The order of the low levels of He₅⁸⁺ (twisted bow tie, R = 1.25 bohr)

Two electrons move in the continuum around fixed nuclei: the equilateral triangles He(1)–He(2)–He(3) and He(1)–He(4)–He(5), of side R, point in opposite directions from He(1), in perpendicular planes, where R = 1.25. In atomic units Ĥ = h₁ + h₂ + 1/r₁₂, with h = −∇²/2 − 2/r_He(1) − 2/r_He(2) − 2/r_He(3) − 2/r_He(4) − 2/r_He(5). Energies omit the nuclear repulsion, 6·4/1.25 + 4·4/2.3385 ≈ 26.042. The point group is D2d, with He(1) at (0, 0, 0) and He(2) at (0.44, −0.44, 1.08) and the others placed by symmetry. Levels are numbered 1¹A₁, 2¹A₁, … in each sector. How much of their order can be proved?

Bounds are rounded outwards (lower ones down, upper ones up). Gaps come from the printed numbers.

The states of h below −2.27 are counted by the eigenvalues above 1 of its Birman–Schwinger kernel. Expanding that in 1925 Sturmians, with a bound on the rest, shows that eigenvalue number 28 is at most 0.985, so there are only 27: 6×a₁ + 6×b₂ + 6×e + 2×b₁ + a₂. Gaussian orbitals |i⟩ approximate those, and a₁ + b₂ more allow for correlation. Bounds on their residuals prove h ≥ Σ eᵢ|i⟩⟨i| − 2.27(1 − P), where P projects on all 29. These are the main ones used below, with their radius about the centre of charge, their mean inverse distance from each kind of centre (which shows where they sit) and their e:

orbital | √⟨r²⟩ | ⟨1/r_He(1)⟩ | ⟨1/r_He(2)⟩ | e
1a₁ | 0.858 | 1.91 | 0.87 | −8.545
1b₂ | 1.26 | 0.92 | 1.02 | −7.342
2a₁ | 1.31 | 1.42 | 0.94 | −6.162
1e | 1.33 | 0.87 | 0.95 | −6.120
2e | 1.4 | 0.85 | 0.74 | −4.804
3a₁ | 1.7 | 0.81 | 0.60 | −4.247
2b₂ | 1.9 | 0.78 | 0.65 | −3.902

Without repulsion a configuration has its bare energy, the sum of its e. A state with an electron outside P is only known to lie above −8.545 − 2.27 = −10.815, a ceiling on every bound from these orbitals. Bazley's projection restores part of the repulsion: by Cauchy–Schwarz, 1/r₁₂ is at least the operator that is (Q r₁₂ Q)⁻¹ on a set Q of configurations and 0 elsewhere, so that replacement lowers every level. Here Q holds all 841 products, and the true Ĥ in the same space gives upper bounds (32 s). Each gap is relative to the level's distance below the one-electron ion at −8.540.

level | leading configuration (uncertified) | its bare energy | lower | upper | gap
1¹A₁ | (1a₁)² 96% | −8.545 − 8.545 = −17.090 | −16.048 | −15.973 | 1.0%
1³B₂ | 1a₁ 1b₂ 99% | −8.545 − 7.342 = −15.887 | −15.234 | −15.211 | 0.34%
1¹B₂ | 1a₁ 1b₂ 98% | −8.545 − 7.342 = −15.887 | −14.917 | −14.833 | 1.3%
2¹A₁ | (1b₂)² 73% | −7.342 − 7.342 = −14.684 | −14.014 | −13.945 | 1.3%
1³A₁ | 1a₁ 2a₁ over 99% | −8.545 − 6.162 = −14.707 | −13.994 | −13.948 | 0.85%
1³E | 1a₁ 1e 98% | −8.545 − 6.120 = −14.665 | −13.985 | −13.947 | 0.70%
1¹E | 1a₁ 1e 93% | −8.545 − 6.120 = −14.665 | −13.880 | −13.811 | 1.3%
3¹A₁ | 1a₁ 2a₁ 72% | −8.545 − 6.162 = −14.707 | −13.603 | −13.432 | 3.5%
2³B₂ | 1b₂ 2a₁ 99% | −7.342 − 6.162 = −13.504 | −12.913 | −12.876 | 0.85%
2³E | 1b₂ 1e 94% | −7.342 − 6.120 = −13.462 | −12.853 | −12.818 | 0.82%
2¹E | 1b₂ 1e 47% | −7.342 − 6.120 = −13.462 | −12.737 | −12.663 | 1.8%
3³E | 1a₁ 2e 94% | −8.545 − 4.804 = −13.349 | −12.672 | −12.625 | 1.2%
2¹B₂ | 1b₂ 2a₁ 93% | −7.342 − 6.162 = −13.504 | −12.614 | −12.508 | 2.7%
3¹E | 1a₁ 2e 51% | −8.545 − 4.804 = −13.349 | −12.545 | −12.439 | 2.7%
2³A₁ | 1a₁ 3a₁ 98% | −8.545 − 4.247 = −12.792 | −12.189 | −12.159 | 0.83%
4¹A₁ | 1a₁ 3a₁ 94% | −8.545 − 4.247 = −12.792 | −12.149 | −12.101 | 1.3%
3³B₂ | 1a₁ 2b₂ 84% | −8.545 − 3.902 = −12.447 | −11.870 | −11.835 | 1.1%

The same calculation puts every other level at −11.810 or above, so exactly 6·1 + 3·2 + 5·3 + 3·6 = 45 states lie lower, counting each level's spin and spatial degeneracy. The proved order is 1¹A₁ < 1³B₂ < 1¹B₂ < {2¹A₁, 1³A₁, 1³E} < 1¹E < 3¹A₁ < 2³B₂ < 2³E < {2¹E, 3³E} < {2¹B₂, 3¹E} < 2³A₁ < 4¹A₁ < 3³B₂, with overlapping enclosures in braces. Repulsion puts 3³E below 2¹B₂, although 1a₁ 2e starts 0.155 above 1b₂ 2a₁.

Separate Temple–Lehmann bounds with correlated Gaussians narrow 1¹A₁ to [−15.981069, −15.980889], 1³B₂ to [−15.212805, −15.212692], 1¹B₂ to [−14.843993, −14.843733], 2¹A₁ to [−13.95396, −13.95328] and 3¹A₁ to [−13.4603, −13.4590].

Where one configuration makes up at least half of both a triplet and a singlet of the same symmetry, the best of these enclosures test Hund's rule. The means are those of the pure configuration in each spin:

configuration | levels | ⟨r₁₂⟩ | ⟨1/r₁₂⟩ | singlet − triplet | lower level
1a₁ 1b₂ | 1³B₂, 1¹B₂ | 1.67, 1.15 | 0.685, 1.11 | [0.368699, 0.369072] | triplet
1a₁ 2a₁ | 1³A₁, 3¹A₁ | 1.49, 1.35 | 0.759, 1.17 | [0.4877, 0.5350] | triplet
1a₁ 1e | 1³E, 1¹E | 1.57, 1.38 | 0.728, 0.942 | [0.067, 0.174] | triplet
1b₂ 2a₁ | 2³B₂, 2¹B₂ | 2.02, 1.25 | 0.614, 1.07 | [0.262, 0.405] | triplet
1a₁ 2e | 3³E, 3¹E | 1.59, 1.51 | 0.729, 0.858 | [0.080, 0.233] | triplet
1a₁ 3a₁ | 2³A₁, 4¹A₁ | 1.77, 1.75 | 0.647, 0.738 | [0.010, 0.088] | triplet